The equation of state of the Hubbard model on a chain with triangles and five sites per cell

Spin-½ electrons move on an infinite one-dimensional lattice with sites A, B, C, D and E in each cell. Each cell's bonds, with the far end's cell offset in brackets, are of three types:
  α: A–B, B–C, B–E
  β: A–C, A–E, C–E
  γ: B–D, D–B(1)
Coordination numbers are 3 for A, C and E, 5 for B, and 2 for D.

  H = −Σ_bonds t T_ij + Σ_sites U d_i,

with T_ij = Σ_σ (c†_iσ c_jσ + h.c.), n_i = n_i↑ + n_i↓ and d_i = n_i↑ n_i↓. Here t = 1 and U = 6. Let e(n) be the ground-state energy per site at n electrons per site. What do bounds on it prove about the chemical potential, the charge gap at n = 1 and phase separation?

Bounds are rounded outwards (lower ones down, upper ones up). Percentages come from the printed numbers.

Lower bounds come from Anderson's argument. In a symmetry-averaged state equivalent terms have equal means, so one cell of H − μ Σ n_i has the same mean as any cluster operator h with the same total coefficient for each type of term. That mean is at least the lowest level of h over all particle numbers. The equivalent sites are A ~ C ~ E. The coefficients are optimized on the sites A0 B0 C0 D0, and then on B0 D0 A1 B1 C1 D1 E1 B2, there with T_ij and S_i·S_j allowed on further pairs (S_i the spin at i), in 4 s a point. Sites are named by position, so B1 is site B of cell 1. Upper bounds are from matrix-product states of bond dimension up to 56. The gap between the two is given relative to the energy that the upper bound gains over uncorrelated sites, filled at random so as to minimize just the on-site terms.

At n = 1, with sites numbered from 1 as listed, the coefficients on four sites, at μ = 5.626, round to
  h = −3(T_12 + T_23)/2 − 3 T_13 − 2 T_24 + 18(d_1 + d_3)/2 + 6 d_2 + 6 d_4 − 16.878(n_1 + n_3)/2 − 5.626 n_2 − 5.626 n_4.
With 0, 1, 2, … electrons the lowest levels are about 0.00, −12.19, −22.17, −28.75, −33.600, −33.601, −32.67, −29.82, −26.26. The proved minimum gives e ≥ [−33.6007 + 5.626 × 5]/5 ≥ −1.0942.

The table's other lower bounds, including all those on 8 sites, come from separate certificates that are not shown. Unless stated otherwise, what follows uses the better lower bound in each row. Each certificate holds at every density, as a line of slope μ below e(n).
n | lower bound, 4 sites | lower bound, 8 sites | upper bound | uncorrelated sites | gap | the better bound's line
1/5 | −0.6745 | −0.6503 | −0.6411 | 0 | 1.4% | −0.0677 − 2.913n
2/5 | −1.1930 | −1.1062 | −1.1055 | 0 | 0.063% | −0.6506 − 1.139n
4/5 | −1.3877 | −0.8812 | −0.8474 | 0 | 4.0% | −2.394 + 1.891n
1 | −1.0942 | −0.4761 | −0.4602 | 0 | 3.5% | −3.7451 + 3.269n
6/5 | 0.0310 | 0.4005 | 0.4218 | 1.2000 | 2.7% | −5.3847 + 4.821n
8/5 | 2.7233 | 3.0008 | 3.0197 | 3.6000 | 3.3% | −8.1752 + 6.985n
9/5 | 4.3255 | 4.4001 | 4.4174 | 4.8000 | 4.5% | −8.5005 + 7.167n
Exactly, e(0) = 0 and e(2) = 6.

Since e is convex, its slopes on either side of n lie between those of any chords to a lower and a higher density. The best chords give:
  n = 1/5: μ ≥ (−0.6503 − 0)/0.2 ≥ −3.26 and μ ≤ (−1.1055 + 0.6503)/0.2 ≤ −2.27
  n = 2/5: μ ≥ (−1.1062 + 0.6411)/0.2 ≥ −2.33 and μ ≤ (−0.8474 + 1.1062)/0.4 ≤ 0.65
  n = 4/5: μ ≥ (−0.8812 + 1.1055)/0.4 ≥ 0.56 and μ ≤ (−0.4602 + 0.8812)/0.2 ≤ 2.11
  n = 1: μ ≥ (−0.4761 + 0.8474)/0.2 ≥ 1.85 and μ ≤ (0.4218 + 0.4761)/0.2 ≤ 4.49
  n = 6/5: μ ≥ (0.4005 + 0.4602)/0.2 ≥ 4.30 and μ ≤ (3.0197 − 0.4005)/0.4 ≤ 6.55
  n = 8/5: μ ≥ (3.0008 − 0.4218)/0.4 ≥ 6.44 and μ ≤ (4.4174 − 3.0008)/0.2 ≤ 7.09
  n = 9/5: μ ≥ (4.4001 − 3.0197)/0.2 ≥ 6.90 and μ ≤ (6 − 4.4001)/0.2 ≤ 8.00
The charge gap at n = 1, the jump of the slope, is at most 4.49 − 1.85 = 2.64. Chords cannot show that it is positive.

If two densities coexist, e is linear between them. That rules out these pairs, and any that enclose them:
  0 and 2/5: mixed with weights 1/2 and 1/2, they have energy at least −0.5531, but e(1/5) ≤ −0.6411;
  1/5 and 4/5: mixed with weights 2/3 and 1/3, they have energy at least −0.7273, but e(2/5) ≤ −1.1055;
  2/5 and 1: mixed with weights 1/3 and 2/3, they have energy at least −0.6862, but e(4/5) ≤ −0.8474;
  4/5 and 6/5: mixed with weights 1/2 and 1/2, they have energy at least −0.2404, but e(1) ≤ −0.4602;
  1 and 8/5: mixed with weights 2/3 and 1/3, they have energy at least 0.6828, but e(6/5) ≤ 0.4218;
  6/5 and 9/5: mixed with weights 1/3 and 2/3, they have energy at least 3.0669, but e(8/5) ≤ 3.0197;
  8/5 and 2: mixed with weights 1/2 and 1/2, they have energy at least 4.5004, but e(9/5) ≤ 4.4174.

At a given μ the density minimizes e − μn. A line a + sn and a trial value Φ of e − μn then require a + (s − μ)n ≤ Φ.
  At μ = −1 the state with n = 2/5 reaches −0.7055, so n ≥ (−0.7055 + 0.6506)/(−1.139 + 1) ≥ 0.39 and n ≤ (−0.7055 + 2.3940)/(1.891 + 1) ≤ 0.59.
  At μ = 1 the state with n = 4/5 reaches −1.6474, so n ≥ (−1.6474 + 0.6506)/(−1.139 − 1) ≥ 0.46 and n ≤ (−1.6474 + 2.3940)/(1.891 − 1) ≤ 0.84.
  At μ = 3 the state with n = 1 reaches −3.4602, so n ≥ (−3.4602 + 2.3940)/(1.891 − 3) ≥ 0.96 and n ≤ (−3.4602 + 5.3847)/(4.821 − 3) ≤ 1.06.
  At μ = 5 the state with n = 6/5 reaches −5.5782, so n ≥ (−5.5782 + 5.3847)/(4.821 − 5) ≥ 1.08 and n ≤ (−5.5782 + 8.1752)/(6.985 − 5) ≤ 1.31.